How much frustration a ferromagnet on the line graph of the tungsten carbide net survives, J = (−1, J₂, −1)

Spins 1/2 sit on the infinite line graph of the tungsten carbide net (a site on each of its bonds, with two sites joined if those bonds meet). Its 3D cell has six sites (A1 to A6), and A2(0,0,1) is A2 shifted by (0,0,1) cells. Each cell's 30 bonds form three symmetry classes:
class 1, J₁ = −1: A1–A2, A1–A2(0,0,1), A3–A5, A3–A5(0,0,−1), A4–A6, A4–A6(0,0,−1) (making chains)
class 2, J₂ > 0: A1–A3, A1–A3(1,0,1), A1–A4, A1–A4(1,1,1), A2–A5, A2–A5(1,0,−1), A2–A6, A2–A6(1,1,−1), A3–A6, A3–A6(0,1,−1), A4–A5, A4–A5(0,−1,−1) (making a connected net)
class 3, J₃ = −1: A1–A5, A1–A5(1,0,0), A1–A6, A1–A6(1,1,0), A2–A3, A2–A3(1,0,0), A2–A4, A2–A4(1,1,0), A3–A4, A3–A4(0,1,0), A5–A6, A5–A6(0,1,0) (making sheets)
H = Σ J Sᵢ·Sⱼ counts each bond once, with ħ = 1. Bound J₂*, the largest J₂ at which the fully polarized state is a ground state.

Bounds are rounded outwards (lower ones down, upper ones up), and a tiny safety margin can shift even round values. Gaps and percentages come from the printed bounds.

Let p₁, p₂, p₃ average the singlet projector Π = 1/4 − S·S by class. A cell's energy exceeds the polarized state's by 6p₁ − 12J₂p₂ + 12p₃. Three spins obey aΠ₁₂ + bΠ₂₃ ≥ Π₁₃/(1/a + 1/b) for a, b > 0, like conductances in series. The path A1–A5–A3 spans a class-2 bond. Sharing each ferromagnetic coupling among that path's symmetry copies gives 1/2 to its one class-1 bond and 1 to its one class-3 bond. So J₂* ≥ 1/(2 + 1) = 1/3.

To test magnons of long wavelength, tilt the spins by small angles proportional to u = 0, 0, 0, 0, 0, 0 on A1, A2, A3, A4, A5, A6, growing by 0, 0 and 1 per cell along the axes. A bond's Π is then proportional to (Δu)², and by class Σ(Δu)² is 3 × 1² = 3, 6 × 1² = 6 and 0. So J₂* ≤ 3/6 = 1/2 = 0.5.

Each of these optimized states lies below the polarized one for J₂ over its entry, by interval arithmetic.
state | J₂* ≤
six unentangled spins, repeated by (1,0,0) (0,1,0) (0,0,1), with p₂ = 0.50 | 0.501
one 12-site cluster, repeated by (1,0,0) (0,1,0) (0,0,2), with p₂ = 0.52 | 0.454
one 12-site cluster joined by three 4-site gates, repeated by (1,1,−1) (1,0,0) (0,1,1), with p₂ = 0.54 | 0.442
A search for compact bound states of two, three or four magnons found none that beats one magnon.

Spread the coefficients of 6p₁ − 12J₂p₂ + 12p₃ over a cluster to make an operator W, perhaps with added terms whose weights cancel over equivalent places. If W ≥ 0, then summing its symmetry copies shows that no state lies below the polarized one, so J₂* ≥ J₂. Here are six of 50 clusters tried with tuned weights, each the best trade-off of bound and simplicity in its size range, except IV, picked as a weaker contrast:
I, A1 with four of its ten neighbours: A1, A5, A6, A3, A4
II, A1 with seven of its ten neighbours: A1, A2, A5, A6, A3, A4, A5(1,0,0), A6(1,1,0)
III, A1 with its ten neighbours: A1, A2, A2(0,0,1), A5, A6, A5(1,0,0), A6(1,1,0), A3, A4, A3(1,0,1), A4(1,1,1)
IV, a class-3 triangle with six of its 18 neighbours and three further sites: A1, A5, A6, A2, A3, A4, A2(0,0,1), A3(0,0,1), A4(0,0,1), A1(0,0,1), A5(0,0,1), A6(0,0,1)
V, A1 with its ten neighbours and two further sites: A1, A2, A2(0,0,1), A1(0,0,1), A1(0,0,−1), A5, A6, A5(1,0,0), A6(1,1,0), A3, A4, A3(1,0,1), A4(1,1,1)
VI, A1 with its ten neighbours and four further sites: A1, A2, A2(0,0,1), A5, A6, A5(1,0,0), A6(1,1,0), A3, A4, A3(1,0,1), A4(1,1,1), A3(1,0,0), A3(0,0,1), A4(0,0,1), A4(1,1,0)
The table has the best J₂ at which a search by Newton's method certified each, to 0.001, with the number of free weights in brackets.
cluster | sites | equal weights | tuned weights | added pair terms | added four-site terms | gap relative to 0.442 | seconds
I | 5 | 0.366 | 0.374 (3) | none free | 0.381 (4) | 14% | 0.2
II | 8 | 0.354 | 0.387 (8) | none free | 0.387 (28) | 12% | 0.7
III | 11 | 0.396 | 0.403 (6) | none free | 0.408 (23) | 7.7% | 9
IV | 12 | 0.284 | 0.381 (2) | none free | not run | 14% | 1
V | 13 | 0.316 | 0.403 (7) | 0.404 (11) | not run | 8.6% | 16
VI | 15 | 0.291 | 0.404 (9) | 0.410 (18) | not run | 7.2% | 59

At J₂ = 0.4, number the sites of III from 1 to 11 and share out these weights evenly:
Π, class 1, total 6: 3.6 over 1–2, 1–3; 2.4 over 4–8, 5–9, 6–10, 7–11
Π, class 2, total −4.8: −2.8 over 1–8, 1–9, 1–10, 1–11; −1.8 over 2–4, 2–5, 3–6, 3–7; −0.2 over 4–9, 5–8, 6–11, 7–10
Π, class 3, total 12: 8.1 over 1–4, 1–5, 1–6, 1–7; 4.3 over 2–8, 2–9, 3–10, 3–11; −0.3 over 4–5, 6–7; −0.1 over 8–9, 10–11
Interval Cholesky factorization proves W ≥ 0.014 outside the polarized multiplet, where it vanishes, so J₂* ≥ 0.4. The table's 0.403 comes from a separate certificate at that J₂, with the weights tuned to seven decimals.

The best lower bound is the table's entry for VI with added pair terms, whose certificate isn't printed. So 0.410 ≤ J₂* ≤ 0.442. Cluster VI closes 71% of the distance from 1/3 to 0.442. The softest single magnon found would put the threshold at 0.500, which the state of one 12-site cluster joined by three 4-site gates proves too high by at least 0.058.